Blume–Emery–Griffiths model on the two-sublattice bcc lattice, with J₁, K₁, h and D

The infinite two-sublattice bcc lattice consists of the integer points (x, y, z) with all three coordinates even (type A) or all odd (type B), with metric R² = x² + y² + z². Each site has a spin S = 0 or ±1, and H = Σ J SᵢSⱼ + Σ K Sᵢ²Sⱼ² + Σ D Sᵢ² − Σ h Sᵢ, counting each pair once, with couplings labelled by symmetry class.

class | R² | example | pairs per site
1 | 3 | (0,0,0) to (1,1,1), A–B | 4

Bound the ground-state energy per site, E₀, for (J₁, K₁, h, D) = (−5, −2, 1, 4), (−20, 17, 24, 38) and (3, 1, 4, 1).

With spatial averages M = ⟨S⟩, Q = ⟨S²⟩, C = ⟨SᵢSⱼ⟩ and X = ⟨Sᵢ²Sⱼ²⟩, the energy per site is E = 4J₁C₁ + 4K₁X₁ − (1/2)hM_A − (1/2)hM_B + (1/2)DQ_A + (1/2)DQ_B. An inequality that holds in every state of a small cluster can be averaged over all the cluster's symmetry images. That makes it a linear constraint on these moments in any configuration, periodic or not. Below, a, b, c, … are the values on a cluster's sites, in order, and brackets give the classes of their pairs. Each step adds a constraint that the last optimum violates, and minimizes E again. The steps were picked from a wider search, with the final certificate known.

For (−5, −2, 1, 4), E = −(1/2)M_A − (1/2)M_B + 2Q_A + 2Q_B − 20C₁ − 8X₁. Term by term, E ≥ −29 at the moments (M_A, M_B, Q_A, Q_B, C₁, X₁) = (1, 1, 0, 0, 1, 1).
On the site a (0,0,0) [type A], the integer N = a has ⟨N⟩ = M_A and ⟨N²⟩ = Q_A, so N(N−1) ≥ 0 gives L₁ = −M_A + Q_A ≥ 0. It was −1 at the last optimum; now linear programming gives E ≥ −57/2 at (0, 1, 0, 0, 1, 1).
On (1,1,1) [type B], (a)(a−1) ≥ 0 gives L₂ = −M_B + Q_B ≥ 0. It was −1; now E ≥ −28 at (0, 0, 0, 0, 1, 1).
On (0,0,0), (1,1,1) [types AB; in class 1], (a−b)(a−b−1) ≥ 0 gives L₃ = −M_A + M_B + Q_A + Q_B − 2C₁ ≥ 0. It was −2; now E ≥ −107/4 at (−1, 1/2, 0, 1/2, 1, 1).
On the sites of L₃, (a−b)(a−b+1) ≥ 0 gives L₄ = M_A − M_B + Q_A + Q_B − 2C₁ ≥ 0. It was −3; now E ≥ −25 at (1, 1, 1, 1, 1, 1).
The certificate is E + 25 = (1/2)L₁ + (1/2)L₂ + (3/4)L₃ + (3/4)L₄ + 17(1 − C₁) + 8(1 − X₁), in which no term is negative. From above, a search of periodic cells suggests S = +1 everywhere. Per cell SᵢSⱼ sums to 8 over 8 pairs, which matches the optimum, so E₀ = −25.
Relative to the ordering energy (a uniformly random configuration’s energy minus this one’s), −8/9 + 25 = 217/9, the gap went 17%, 15%, 12%, 7.3%, 0, and dropping one constraint reopens it to 7.3% (L₃) or 7.3% (L₄). Dropping just L₁ or L₂ costs nothing. For general couplings the multipliers are h/2 on L₁, h/2 on L₂, (D − h)/4 on L₃, (D − h)/4 on L₄, h − 4J₁ − D on (1 − C₁) and −4K₁ on (1 − X₁). Varying h alone, the proof holds for 0 ≤ h ≤ 4.

For (−20, 17, 24, 38), E = −12M_A − 12M_B + 19Q_A + 19Q_B − 80C₁ + 68X₁. With L₁ to L₄, E ≥ −66 at (1, 1, 1, 1, 1, 0).
On the sites of L₃, −ab + a²b² ≥ 0 in all 3² states, so L₅ = −C₁ + X₁ ≥ 0. It was −1; now E ≥ 0 at (0, 0, 0, 0, 0, 0).
The certificate is E = 11L₁ + 13L₂ + (7/2)L₃ + (5/2)L₄ + 68L₅ + 2Q_A. Take S = 0 everywhere. Per cell SᵢSⱼ sums to 0 over 8 pairs, which matches the optimum, so E₀ = 0.
Relative to the ordering energy, 500/9, the gap went 119%, 0, and dropping one constraint reopens it to 20% (L₁), 20% (L₂), 9.0% (L₃), 9.0% (L₄) or 119% (L₅). For general couplings the multipliers are (2h − 4J₁ − 4K₁ − D)/2 on L₁, (4J₁ + 4K₁ + D)/2 on L₂, (D − h)/4 on L₃, (h − 8J₁ − 8K₁ − D)/4 on L₄, 4K₁ on L₅ and 4J₁ + 4K₁ − h + D on Q_A. Varying K₁ alone, the proof holds for 33/2 ≤ K₁ ≤ 73/4. Below 33/2 the structure is beaten by S = +1 everywhere, with moments (1, 1, 1, 1, 1, 1).

For (3, 1, 4, 1), E = −2M_A − 2M_B + (1/2)Q_A + (1/2)Q_B + 12C₁ + 4X₁. With L₁ to L₅, E ≥ −15 at (1, 1, 1, 1, −1, 0).
On the sites of L₃, (a+b)(a+b−1) ≥ 0 gives L₆ = −M_A − M_B + Q_A + Q_B + 2C₁ ≥ 0. It was −2; now E ≥ −11 at (1, −1, 1, 1, −1, 0).
On the sites of L₃, ab + a²b² ≥ 0 in all 3² states, so L₇ = C₁ + X₁ ≥ 0. It was −1; now E ≥ −7 at (1, −1, 1, 1, −1, 1).
The certificate is E + 7 = 2L₆ + 4L₇ + (3/2)(1 − Q_A) + (3/2)(1 − Q_B) + 4(1 + C₁). Take S = +1 on type A and S = −1 on type B. Per cell SᵢSⱼ sums to −8 over 8 pairs, which matches the optimum, so E₀ = −7.
Relative to the ordering energy, 22/9 + 7 = 85/9, the gap went 85%, 42%, 0, and dropping one constraint reopens it to 42% (L₆) or 42% (L₇). For general couplings the multipliers are h/2 on L₆, 4K₁ on L₇, 0 on (1 − M_A), (h − D)/2 on (1 − Q_A), (h − D)/2 on (1 − Q_B) and 4J₁ − 4K₁ − h on (1 + C₁). Varying h alone, the proof holds for 1 ≤ h ≤ 8.

The searches whose results were kept took 0.4 s.